Testing whether energies add for a quadratic-plus-quartic potential in five dimensions

A particle in five dimensions has H = −∇² + V with V = 4r⁴ − 2r² (ħ²/2m = 1). E₀ is its lowest energy with angular momentum ℓ = 2. Writing ψ = r²Yf(r), with Y a spherical harmonic, makes f a radial function in 9 dimensions, with ∇²f = f″ + 8f′/r and weight r⁸. Let e₁ and e₂ be the corresponding energies with V replaced by V₁ = 2r⁴ − 2r² and by V₂ = 2r⁴. Prove or refute the claim E₀ ≥ e₁ + e₂.

Bounds are rounded outwards (lower ones down, upper ones up). Percentages and bounds on e₁ + e₂ come from the rounded numbers as printed.

Adding the two Hamiltonians counts the kinetic energy twice, so the claim is not automatic. For real W(r), integrating ‖f′ + Wf‖² by parts gives H = A†A + U, with A = d/dr + W and U = V + div W − W², where div W = W′ + 8W/r (it is enough to treat f that vanish near r = 0). As A†A ≥ 0, H ≥ inf U, and a number lies under U if the difference can be written with no negative term.

For V₁. With W = ar, U = 2r⁴ − (a² + 2)r² + 9a, and inf U is largest near a = 2.37. For W = 2r,
  div W = 18 and W² = 4r²
  U = 2r⁴ − 6r² + 18
  U − 27/2 = 2r⁴ − 6r² + 9/2 = 2(r² − 3/2)² ≥ 0
so e₁ ≥ 27/2 = 13.5.

For V₂. With W = ar, U = 2r⁴ − a²r² + 9a, and inf U is largest near a = 2.62. For W = 5r/2,
  div W = 45/2 and W² = 25r²/4
  U = 2r⁴ − 25r²/4 + 45/2
  U − 88/5 = 2r⁴ − 25r²/4 + 49/10 = 2(r² − 25/16)² + 11/640 ≥ 0
so e₂ ≥ 88/5 = 17.6.

For V. Take f = φ = r e^(−2r²), so that f′/φ = 1/r − 4r. Averaging over the normalized φ², ⟨rⁿ⁺²⟩/⟨rⁿ⟩ = (n + 11)/8, so ⟨1/r²⟩ = 8/9, ⟨r²⟩ = 11/8 and ⟨r⁴⟩ = 143/64. Then
  kinetic = ⟨16r² − 8 + 1/r²⟩ = 22 − 8 + 8/9 = 134/9
  potential = ⟨4r⁴ − 2r²⟩ = 143/16 − 11/4 = 99/16
and E₀ ≤ 134/9 + 99/16 = 3035/144 < 21.08.

So E₀ ≤ 21.08 < 31.10 ≤ e₁ + e₂, and the claim is false. Numerically (uncertified) e₁ ≈ 15.392, e₂ ≈ 18.802 and E₀ ≈ 21.031, so the sum is off by 62% of the height above the bottom of the well (21.3).